Three strictly correlated electrons in a dot of 12 squares

In the continuous plane, the density ρ is constant on unit squares, listed with their lowest corners: A (0,0) 0.2, B (1,0) 0.35, C (2,0) 0.3, D (0,1) 0.1, E (1,1) 0.2, F (2,1) 0.35, G (3,1) 0.3, H (1,2) 0.1, J (2,2) 0.2, K (0,3) 0.35, L (1,3) 0.2, M (1,4) 0.35. Pairs at distance d repel with w = 1/d. V is the least mean repulsion of any plan, a joint distribution of the 3 positions with density ρ.

Bounds on V are rounded outwards (lower ones down, upper ones up). Gaps come from the printed numbers.

With ∫rρ = (5.3, 6.1) and ∫r²ρ = 30.40, the mean d² of a pair is at most (30.40 − 65.3/3) ≈ 8.63, which would need a fixed centre of mass. As w is falling and convex in d², V ≥ 1.021.

A plan on cell centres becomes a continuous one, with the same distances, when all particles slide together across their cells. This one gives V ≤ 1.207:
probability | cells | d² | repulsion, rounded
0.15 | AFL | 5, 10, 5 | 0.4472 + 0.3162 + 0.4472 = 1.2106
0.05 | AFM | 5, 17, 10 | 0.4472 + 0.2425 + 0.3162 = 1.0059
0.05 | BFK | 2, 10, 8 | 0.7071 + 0.3162 + 0.3536 = 1.3769
0.1 | BGH | 5, 4, 5 | 0.4472 + 0.5000 + 0.4472 = 1.3944
0.1 | BGK | 5, 10, 13 | 0.4472 + 0.3162 + 0.2774 = 1.0408
0.05 | BGL | 5, 9, 8 | 0.4472 + 0.3333 + 0.3536 = 1.1341
0.05 | BJK | 5, 10, 5 | 0.4472 + 0.3162 + 0.4472 = 1.2106
0.15 | CEM | 2, 17, 9 | 0.7071 + 0.2425 + 0.3333 = 1.2829
0.15 | CJK | 4, 13, 5 | 0.5000 + 0.2774 + 0.4472 = 1.2246
0.1 | DFM | 4, 10, 10 | 0.5000 + 0.3162 + 0.3162 = 1.1324
0.05 | EGM | 4, 9, 13 | 0.5000 + 0.3333 + 0.2774 = 1.1107

For a lower bound, take any plan and round each coordinate up or down at random, independently and without bias, to a mesh of spacing h. That adds a variance of h²/6 on average, so if w″ ≤ κ the repulsion rises by at most κh²/6 for each pair and axis, or κh² in all. Lowering 1/d to (3c² − d²)/(2c³) for d < c makes κ = 2/c³. Whatever the plan, each cell's weight goes equally to its corners, giving node occupations m. So for any potential u on the nodes, the rounded plan costs at least the mesh bound, Σmu + min(repulsion − Σu), minimized over all their configurations. For h = 1 and c = 2.6, with an optimal u rounded:
y = 0, x = 0, 1, 2, 3: m = 0.05, 0.1375, 0.1625, 0.075; u = 0.097, 0.191, 0.25, 0.158
y = 1, x = 0, 1, 2, 3, 4: m = 0.075, 0.2125, 0.3, 0.2375, 0.075; u = 0.184, 0.353, 0.399, 0.31, 0.139
y = 2, x = 0, 1, 2, 3, 4: m = 0.025, 0.1, 0.2125, 0.2125, 0.075; u = 0.234, 0.411, 0.461, 0.356, 0.161
y = 3, x = 0, 1, 2, 3: m = 0.0875, 0.1625, 0.125, 0.05; u = 0.175, 0.328, 0.373, 0.255
y = 4, x = 0, 1, 2: m = 0.0875, 0.225, 0.1375; u = 0.072, 0.163, 0.185
y = 5, x = 1, 2: m = 0.0875, 0.0875; u = 0, 0.025
Rounded down, Σmu is 0.8073 and the minimum is 0.2465, with particles at (1, 0), (3, 2) and (1, 3).

Finer meshes, with upper bounds from sliding plans across cells of side h (the best of which stands for V in gap/V), give
h | nodes | c | mesh bound | κh², rounded up | V ≥ | V ≤ | gap/V | time
1 | 23 | 2.6 | 1.053 | 0.114 | 0.939 | 1.207 | 23% | 0.02 s
1/2 | 69 | 2.3 | 1.103 | 0.042 | 1.061 | 1.154 | 8.1% | 0.08 s
1/3 | 139 | 2.2 | 1.115 | 0.021 | 1.094 | 1.147 | 4.6% | 0.3 s
1/4 | 233 | 2.1 | 1.123 | 0.014 | 1.109 | 1.144 | 3.1% | 1 s
1/6 | 493 | 2.1 | 1.1253 | 0.0060 | 1.1193 | 1.1414 | 1.9% | 11 s

Averages over the finest plan (uncertified):
one electron in | the others' centre | nearest neighbour
A, around (0.5, 0.5) | (2.1, 2.5) | 2.2
B, around (1.5, 0.5) | (1.9, 2.6) | 2.1
C, around (2.5, 0.5) | (1.4, 3.0) | 2.0
D, around (0.5, 1.5) | (2.4, 2.2) | 2.2
E, around (1.5, 1.5) | (2.2, 2.6) | 2.0
F, around (2.5, 1.5) | (1.1, 2.2) | 2.1
G, around (3.5, 1.5) | (1.3, 2.2) | 2.2
H, around (1.5, 2.5) | (2.1, 1.8) | 2.1
J, around (2.5, 2.5) | (1.2, 1.8) | 2.1
K, around (0.5, 3.5) | (2.4, 1.3) | 2.7
L, around (1.5, 3.5) | (1.8, 1.0) | 2.5
M, around (1.5, 4.5) | (1.9, 1.2) | 2.9